Quantum energy of scalar vibrations on a three-dimensional net with coordination 2 and 7 at T = 1/4

The infinite net has sites A, B and C in each cell (r₁,r₂,r₃). The bonds are A–A(1,0,0), A–A(0,0,1), A–B, A–C, A–C(−1,0,−1), B–C(0,−1,0), C–C(1,0,0), C–C(0,0,1) and their translates, where a bare letter means cell 0. Each site has one displacement u, with mass 2 on A, C and 1 on B. Bonds have energy ½κ(u − u′)², with κ = 1 on every bond. With ħ and Boltzmann's constant 1, bound W, the excess of the quantum over the classical mean energy per mode.

Bounds are rounded outwards (lower ones down, upper ones up), and the gaps between them come from the printed numbers.

W is the mean of g = T(y coth y − 1), y = 2√x, over the eigenvalues x = ω² of D, the matrix of force constants with each row divided by the mass of its site. As a sum of 2Tx/(x + ν²) over Matsubara frequencies ν, g(x) has derivatives of alternating sign. The largest absolute row sum of D is 7, so x ≤ 7.

Each of the two sites A and C has six springs to mass 2 and one spring to mass 1, so Dᵢᵢ = 7/2 and (D²)ᵢᵢ = (7/2)² + 6×1/4 + 1/2 = 57/4.
Site B has two springs to mass 2, so Dᵢᵢ = 2 and (D²)ᵢᵢ = 2² + 2×1/2 = 5.

For k = 0, 1, …, the moments mₖ = ⟨xᵏ⟩ begin 1, 3, 67/6, 189/4, 5215/24, 16993/16, 523105/96, 1861919/64. The means of (7 − x)xᵏ begin 4, 59/6, 371/12, 2723/24, 22031/48, 190601/96.

A Gauss, Radau or Lobatto rule replaces the spectrum by a few weighted nodes with the same moments up to order K, fixing none, one or both ends of x's range as nodes. The others are the roots of a polynomial that is orthogonal under the weight which vanishes at those ends. The rule integrates a Hermite interpolant of g, whose remainder has one sign, so rules with a node at 0 give lower bounds and the others upper bounds.
K = 1: Lobatto gives (4/7) g(0) + (3/7) g(7), so W ≥ 0.459.
   Gauss gives g(3), so W ≤ 0.618.
K = 2: Radau gives (13/67) g(0) + (54/67) g(67/18), so W ≥ 0.576.
   Radau gives (96/109) g(59/24) + (13/109) g(7) ≈ 0.473 + 0.128, so W ≤ 0.601.
K = 3: Lobatto gives (971/7791) g(0) + 0.8111 g(371/118) + (614/9555) g(7) ≈ 0 + 0.5175 + 0.0689, so W ≥ 0.5864.
   Gauss, from the roots of 78x² − 495x + 614, gives 0.5584 g(1.691) + 0.4416 g(4.655) ≈ 0.2275 + 0.3662, so W ≤ 0.5937.
K = 4: Radau, from the roots of 614x² − 4473x + 6979, gives 0.059655 g(0) + 0.6244 g(2.264) + 0.31599 g(5.021) ≈ 0 + 0.3159 + 0.2751, so W ≥ 0.5910.
   Radau, from the roots of 1942x² − 10787x + 11508, gives 0.4456 g(1.440) + 0.5277 g(4.114) + 0.02672 g(7) ≈ 0.1604 + 0.4036 + 0.0287, so W ≤ 0.5927.
K = 5: Lobatto, from the roots of 7672x² − 48266x + 63231, gives 0.03502 g(0) + 0.5149 g(1.860) + 0.431428 g(4.43128) + 0.01865 g(7) ≈ 0 + 0.22540 + 0.34643 + 0.02001, so W ≥ 0.59184.
   Gauss, from the roots of 4996x³ − 51516x² + 152741x − 119022, gives 0.341317 g(1.22574) + 0.51666 g(3.4467) + 0.142024 g(5.63903) ≈ 0.10818 + 0.35100 + 0.13315, so W ≤ 0.59233.
K = 6: Radau, from the roots of 158696x³ − 1785046x² + 5934751x − 5470427, gives 0.0184267 g(0) + 0.412511 g(1.53031) + 0.474872 g(3.81789) + 0.0941900 g(5.90001) ≈ 0 + 0.15567 + 0.34559 + 0.09086, so W ≥ 0.59212.
   Radau, from the roots of 372024x³ − 3365914x² + 8762039x − 6076608, gives 0.28008 g(1.1059) + 0.45569 g(2.9719) + 0.252993 g(4.96980) + 0.01124 g(7) ≈ 0.08170 + 0.27966 + 0.21883 + 0.01206, so W ≤ 0.59225.

Gaps are relative to the last row's midpoint, W ≈ 0.592, and K = 9 is skipped.
K | W ≥ | W ≤ | gap/W
6 | 0.59212 | 0.59225 | 0.022%
7 | 0.592160 | 0.592202 | 0.0071%
8 | 0.592178 | 0.592191 | 0.0022%
10 | 0.5921843 | 0.5921856 | 0.00022%
11 | 0.59218481 | 0.59218519 | 6.4×10⁻⁵%
These rules and 16 exact moments took 0.1 s. The Wigner–Kirkwood series begins 1 − 134/135 + 8/5 − 1192/405 ≈ −1.336, with growing terms from the second on. Over a range of T, K = 8 gives:
T | W ≥ | W ≤
1 | 0.235893 | 0.235894
1/2 | 0.410440 | 0.410441
1/4 | 0.592178 | 0.592191
1/8 | 0.71134 | 0.71168
1/16 | 0.77316 | 0.77406

Taking diagonal elements on B alone, with moments 1, 2, 5, 31/2, 227/4, 1861/8, …, bounds its kinetic energy per coordinate: 0.348397099 ≤ ⟨p²/2m⟩ ≤ 0.348397196, where classically it is 1/8.